The curvature of the energy in N for hard-core bosons on a Möbius ladder of four rungs

The bonds ⟨ij⟩ are 1–2, 1–5, 1–8, 2–3, 2–6, 3–4, 3–7, 4–5, 4–8, 5–6, 6–7, 7–8. N bosons, at most one to a site, have H = Σ [V nᵢnⱼ − t(bᵢ†bⱼ + bⱼ†bᵢ)]. With E(N) the lowest eigenvalue, is G = E(N + 1) + E(N − 1) − 2E(N) positive?
  (a) N = 5; t = 1 on 1–5, 2–6, 3–7, 4–8 and 3 elsewhere; V = 8
  (b) N = 5; t = 1; V = 8

Bounds are rounded outwards (lower ones down, upper ones up). Percentages come from the rounded numbers as printed.

(a) Take N = 4. No off-diagonal element is positive, so by Perron–Frobenius some ground state is nonnegative and has every symmetry. Up to the site permutations (1 2 3 4 5 6 7 8) and (1 3)(4 8)(5 7), the amplitudes (with their weights) are ψ₁ on 11110000 (8), ψ₂ on 11101000 (16), ψ₃ on 11100100 (8), ψ₄ on 11011000 (8), ψ₅ on 11010100 (16), ψ₆ on 11010010 (8), ψ₇ on 11001100 (4), ψ₈ on 10101010 (2). The weight w counts the configurations that share an amplitude. H is symmetric for the squared norm Σ wψ², and ⟨H⟩ = Σ wψ(Hψ)/Σ wψ². On the amplitudes, H acts as
  (Hψ)₁ = 22ψ₁ − 6ψ₂ − 2ψ₆
  (Hψ)₂ = −3ψ₁ + 24ψ₂ − 3ψ₃ − 3ψ₄ − 2ψ₅ − 3ψ₆
  (Hψ)₃ = −6ψ₂ + 24ψ₃ − 2ψ₄ − 6ψ₅
  (Hψ)₄ = −6ψ₂ − 2ψ₃ + 24ψ₄ − 6ψ₅
  (Hψ)₅ = −2ψ₂ − 3ψ₃ − 3ψ₄ + 16ψ₅ − 6ψ₆ − 3ψ₇ − 3ψ₈
  (Hψ)₆ = −2ψ₁ − 6ψ₂ − 12ψ₅ + 6ψ₆
  (Hψ)₇ = −12ψ₅ + 32ψ₇
  (Hψ)₈ = −24ψ₅ + 16ψ₈
For any positive ψ, the lowest level is a weighted average of the entry-by-entry ratios Hψ/ψ, as the overlap of ψ with that nonnegative ground state shows. So the least ratio is a lower bound (Barta), while ⟨H⟩ is an upper bound. ψ = (5, 8, 7, 7, 20, 35, 7, 26) gives Hψ = (−8, −10, −14, −14, −47, −88, −16, −64), with ratios of about −1.6, −1.25, −2, −2, −2.35, −2.51, −2.29, −2.46. The least gives E(4) ≥ −88/35 ≥ −2.5143, and ⟨H⟩ = (−320 − 1280 − 784 − 784 − 15040 − 24640 − 448 − 3328)/(200 + 1024 + 392 + 392 + 6400 + 9800 + 196 + 1352) ≤ −2.3599.

Take N = 5. The amplitudes (with their weights) are ψ₁ on 11111000 (8), ψ₂ on 11110100 (16), ψ₃ on 11101100 (16), ψ₄ on 11101010 (8), ψ₅ on 11011010 (8). Now
  (Hψ)₁ = 40ψ₁ − 8ψ₂ − ψ₅
  (Hψ)₂ = −4ψ₁ + 28ψ₂ − 3ψ₃ − 3ψ₄ − ψ₅
  (Hψ)₃ = −3ψ₂ + 36ψ₃ − 3ψ₄ − 3ψ₅
  (Hψ)₄ = −6ψ₂ − 6ψ₃ + 31ψ₄ − 6ψ₅
  (Hψ)₅ = −ψ₁ − 2ψ₂ − 6ψ₃ − 6ψ₄ + 18ψ₅
ψ = (4, 9, 8, 17, 34) gives Hψ = (54, 127, 108, 221, 440), with ratios of about 13.5, 14.11, 13.5, 13, 12.94. The least gives E(5) ≥ 220/17 ≥ 12.9411, and ⟨H⟩ = (1728 + 18288 + 13824 + 30056 + 119680)/(128 + 1296 + 1024 + 2312 + 9248) ≤ 13.1051.

Take N = 6. The amplitudes (with their weights) are ψ₁ on 11111100 (8), ψ₂ on 11111010 (8), ψ₃ on 11110110 (8), ψ₄ on 11101110 (4). Now
  (Hψ)₁ = 56ψ₁ − 6ψ₂ − 2ψ₃
  (Hψ)₂ = −6ψ₁ + 46ψ₂ − 6ψ₃
  (Hψ)₃ = −2ψ₁ − 6ψ₂ + 48ψ₃ − 6ψ₄
  (Hψ)₄ = −12ψ₃ + 56ψ₄
ψ = (6, 14, 14, 9) gives Hψ = (224, 524, 522, 336), with ratios of about 37.33, 37.43, 37.29, 37.33. The least gives E(6) ≥ 261/7 ≥ 37.2857, and ⟨H⟩ = (10752 + 58688 + 58464 + 12096)/(288 + 1568 + 1568 + 324) ≤ 37.3533.

Hence G ≥ 37.2857 − 2.5143 − 2·13.1051 = 8.5612 and G ≤ 37.3533 − 2.3599 − 2·12.9411 = 9.1112, a range of 6.3% of the uncertified numerical value 8.798. So G > 0, and at any chemical potential μ strictly between 15.6194 and 24.1806, E − μN is lower at N = 5 than at 4 or 6.

(b) Take N = 4. Up to the site permutations (1 2 3 4 5 6 7 8) and (1 3)(4 8)(5 7), the amplitudes (with their weights) are ψ₁ on 11110000 (8), ψ₂ on 11101000 (16), ψ₃ on 11100100 (8), ψ₄ on 11011000 (8), ψ₅ on 11010100 (16), ψ₆ on 11010010 (8), ψ₇ on 11001100 (4), ψ₈ on 10101010 (2). Now
  (Hψ)₁ = 22ψ₁ − 2ψ₂ − 2ψ₆
  (Hψ)₂ = −ψ₁ + 24ψ₂ − ψ₃ − ψ₄ − 2ψ₅ − ψ₆
  (Hψ)₃ = −2ψ₂ + 24ψ₃ − 2ψ₄ − 2ψ₅
  (Hψ)₄ = −2ψ₂ − 2ψ₃ + 24ψ₄ − 2ψ₅
  (Hψ)₅ = −2ψ₂ − ψ₃ − ψ₄ + 16ψ₅ − 2ψ₆ − ψ₇ − ψ₈
  (Hψ)₆ = −2ψ₁ − 2ψ₂ − 4ψ₅ + 6ψ₆
  (Hψ)₇ = −4ψ₅ + 32ψ₇
  (Hψ)₈ = −8ψ₅ + 16ψ₈
ψ = (4, 3, 2, 2, 7, 31, 2, 5) gives Hψ = (20, 19, 24, 24, 33, 144, 36, 24), with ratios of about 5, 6.33, 12, 12, 4.71, 4.65, 18, 4.8. The least gives E(4) ≥ 144/31 ≥ 4.6451, and ⟨H⟩ = (640 + 912 + 384 + 384 + 3696 + 35712 + 288 + 240)/(128 + 144 + 32 + 32 + 784 + 7688 + 16 + 50) ≤ 4.7618.

Take N = 5. The amplitudes (with their weights) are ψ₁ on 11111000 (8), ψ₂ on 11110100 (16), ψ₃ on 11101100 (16), ψ₄ on 11101010 (8), ψ₅ on 11011010 (8). Now
  (Hψ)₁ = 40ψ₁ − 4ψ₂ − ψ₅
  (Hψ)₂ = −2ψ₁ + 30ψ₂ − ψ₃ − ψ₄ − ψ₅
  (Hψ)₃ = −ψ₂ + 38ψ₃ − ψ₄ − ψ₅
  (Hψ)₄ = −2ψ₂ − 2ψ₃ + 31ψ₄ − 2ψ₅
  (Hψ)₅ = −ψ₁ − 2ψ₂ − 2ψ₃ − 2ψ₄ + 22ψ₅
ψ = (4, 6, 3, 9, 35) gives Hψ = (101, 125, 64, 191, 730), with ratios of about 25.25, 20.83, 21.33, 21.22, 20.86. The least gives E(5) ≥ 125/6 ≥ 20.8333, and ⟨H⟩ = (3232 + 12000 + 3072 + 13752 + 204400)/(128 + 576 + 144 + 648 + 9800) ≤ 20.9328.

Take N = 6. The amplitudes (with their weights) are ψ₁ on 11111100 (8), ψ₂ on 11111010 (8), ψ₃ on 11110110 (8), ψ₄ on 11101110 (4). Now
  (Hψ)₁ = 56ψ₁ − 2ψ₂ − 2ψ₃
  (Hψ)₂ = −2ψ₁ + 46ψ₂ − 2ψ₃
  (Hψ)₃ = −2ψ₁ − 2ψ₂ + 48ψ₃ − 2ψ₄
  (Hψ)₄ = −4ψ₃ + 56ψ₄
ψ = (7, 24, 18, 6) gives Hψ = (308, 1054, 790, 264), with ratios of about 44, 43.92, 43.89, 44. The least gives E(6) ≥ 395/9 ≥ 43.8888, and ⟨H⟩ = (17248 + 202368 + 113760 + 6336)/(392 + 4608 + 2592 + 144) ≤ 43.9132.

Hence G ≥ 43.8888 + 4.6451 − 2·20.9328 = 6.6683 and G ≤ 43.9132 + 4.7618 − 2·20.8333 = 7.0084, a range of 5.0% of the numerical value 6.794. So G > 0, and at any chemical potential μ strictly between 16.2877 and 22.956, E − μN is lower at N = 5 than at 4 or 6.